Effective mass along ∇x from the ground state's density, in a hexagonal lattice with space group P6̄m2

In the infinite continuum, H = −∇² + (∇²√ρ)/√ρ has ground state √ρ, where

ρ = 1 − 0.1 C₁ − 0.15 C₂
C₁ = sin x − sin y − sin(x − y)
C₂ = [sin x − sin y − sin(x − y)] cos z

The coordinates are the phases of the reciprocal basis vectors, in which ∇² = ∂x² + ∂x∂y + ∂y² + 0.25∂z². For small k along ∇x the lowest band is φ|k|². Bound φ = m/m*, which is also a mean-field condensate's superfluid fraction at this density.

Bounds are rounded outwards (lower ones down, upper ones up). Percentages come from the printed numbers.

For periodic u, the state √ρ exp(iκ(x + u)) has energy κ²J, where J = ⟨ρ|∇(x + u)|²⟩ is a mean over the cell. The best u is exact to order κ², so φ = min J. Subdividing the cell proves 0.35 ≤ ρ ≤ 1.65, so φ ≥ 0.35. By Cauchy–Schwarz, any conserved current also gives a lower bound. A uniform one gives φ ≥ 1/⟨1/ρ⟩ ≥ 0.96. At fixed x, ρ averages to 1 − 0.1 sin x, so the best u(x) gives the harmonic mean of that, φ ≤ 0.995.

Any u has a residual r = ∇·ρ∇(x + u), and correcting it would lower J by exactly ⟨r (−∇·ρ∇)⁻¹ r⟩. Replacing ρ there by its extremes puts the minimum between J − R/0.35 and J − R/1.65, where R = ⟨r (−∇²)⁻¹ r⟩. These 19 waves are needed, with −∇²f = tf:

wave | t | mean square
f₁ = cos x | 1 | 1/2
f₂ = cos y + cos(x − y) | 1 | 1
f₃ = cos x cos z | 1.25 | 1/4
f₄ = cos y cos z + cos(x − y) cos z | 1.25 | 1/2
f₅ = sin x | 1 | 1/2
f₆ = sin y + sin(x − y) | 1 | 1
f₇ = sin x cos z | 1.25 | 1/4
f₈ = sin y cos z + sin(x − y) cos z | 1.25 | 1/2
f₉ = sin x cos 2z | 2 | 1/4
f₁₀ = sin y cos 2z + sin(x − y) cos 2z | 2 | 1/2
f₁₁ = sin(2x − y) + sin(x + y) | 3 | 1
f₁₂ = sin(2x − y) cos z + sin(x + y) cos z | 3.25 | 1/2
f₁₃ = sin 2x | 4 | 1/2
f₁₄ = sin(2x − y) cos 2z + sin(x + y) cos 2z | 4 | 1/2
f₁₅ = sin 2y + sin(2x − 2y) | 4 | 1
f₁₆ = sin 2x cos z | 4.25 | 1/4
f₁₇ = sin 2y cos z + sin(2x − 2y) cos z | 4.25 | 1/2
f₁₈ = sin 2x cos 2z | 5 | 1/4
f₁₉ = sin 2y cos 2z + sin(2x − 2y) cos 2z | 5 | 1/2

∇x·∇C₁ = f₁ − 0.5 f₂ and ∇x·∇C₂ = f₃ − 0.5 f₄. So u = 0 has r = −0.1 f₁ + 0.05 f₂ − 0.15 f₃ + 0.075 f₄ and R = 0.1²×(1/2)/1 + 0.05²×1/1 + 0.15²×(1/4)/1.25 + 0.075²×(1/2)/1.25 ≈ 0.01425, giving 0.959 ≤ φ ≤ 0.992, which gains nothing from below. Next vary u in f₁, f₂, f₃ and f₄.

−∇·(C₁∇f₁) = (1/4) f₆ − (3/4) f₁₁ + f₁₃
−∇·(C₂∇f₁) = (1/4) f₈ − (3/4) f₁₂ + f₁₆
−∇·(C₁∇f₂) = −(1/2) f₅ + (1/4) f₆ + (3/4) f₁₁ − f₁₅
−∇·(C₂∇f₂) = −(1/2) f₇ + (1/4) f₈ + (3/4) f₁₂ − f₁₇
−∇·(C₁∇f₃) = (3/8) f₈ − (7/8) f₁₂ + (9/8) f₁₆
−∇·(C₂∇f₃) = (1/8) f₆ + (1/4) f₁₀ − (3/8) f₁₁ + (1/2) f₁₃ − (1/2) f₁₄ + (5/8) f₁₈
−∇·(C₁∇f₄) = −(3/4) f₇ + (3/8) f₈ + (7/8) f₁₂ − (9/8) f₁₇
−∇·(C₂∇f₄) = −(1/4) f₅ + (1/8) f₆ − (1/2) f₉ + (1/4) f₁₀ + (3/8) f₁₁ + (1/2) f₁₄ − (1/2) f₁₅ − (5/8) f₁₉

With coefficients c₁, c₂, c₃ and c₄, J = 1 + 0.1 c₁ − 0.1 c₂ + 0.075 c₃ − 0.075 c₄ + 0.5 c₁² + c₂² + 0.3125 c₃² + 0.625 c₄². Near its minimum, u = −0.1 f₁ + 0.05 f₂ − 0.12 f₃ + 0.06 f₄ has J ≈ 0.98575 and
r = −0.00475 f₅ − 0.002375 f₆ − 0.00825 f₇ − 0.004125 f₈ − 0.0045 f₉ − 0.00225 f₁₀ + 0.021375 f₁₁ + 0.032625 f₁₂ − 0.019 f₁₃ + 0.0135 f₁₄ − 0.0095 f₁₅ − 0.0285 f₁₆ − 0.01425 f₁₇ − 0.01125 f₁₈ − 0.005625 f₁₉.
Then R ≈ 0.000529 (its largest parts being 31% from f₁₂, 29% from f₁₁ and 9.0% from f₁₆), so 0.9842 ≤ φ ≤ 0.9855. The best u has the symmetry of ∇x·∇ρ, and all such waves up to a cutoff give:

symmetrized waves in u | J ≤ | φ ≥ | φ ≤ | width/(1 − φ) | time
10 with t ≤ 1.25 | 0.9858 | 0.9842 | 0.9855 | 8.8% | 5 ms
25 with t ≤ 3.25 | 0.98539 | 0.98480 | 0.98527 | 3.2% | 1 ms
62 with t ≤ 7 | 0.985172 | 0.985117 | 0.985160 | 0.29% | 8 ms
149 with t ≤ 13 | 0.9851493 | 0.9851469 | 0.9851488 | 0.013% | 8 ms
333 with t ≤ 23 | 0.98514827 | 0.98514822 | 0.98514826 | 0.00027% | 18 ms

So 1.01507563 ≤ m*/m ≤ 1.01507569. Second order in ρ − 1 gives 1 − 0.01425, which is provably too high, by about 4.1% of 1 − φ. Along ∇z, φ lies in [0.9965, 0.9966], so that direction is lighter.

Changing the modulation gives:

ρ | second order | certified φ
1 − 0.05 C₁ − 0.075 C₂ | 0.9964 | [0.9964, 0.9965]
1 − 0.15 C₂ | 0.9933 | [0.9931, 0.9932]
1 − 0.1 C₁ | 0.9925 | [0.9924, 0.9925]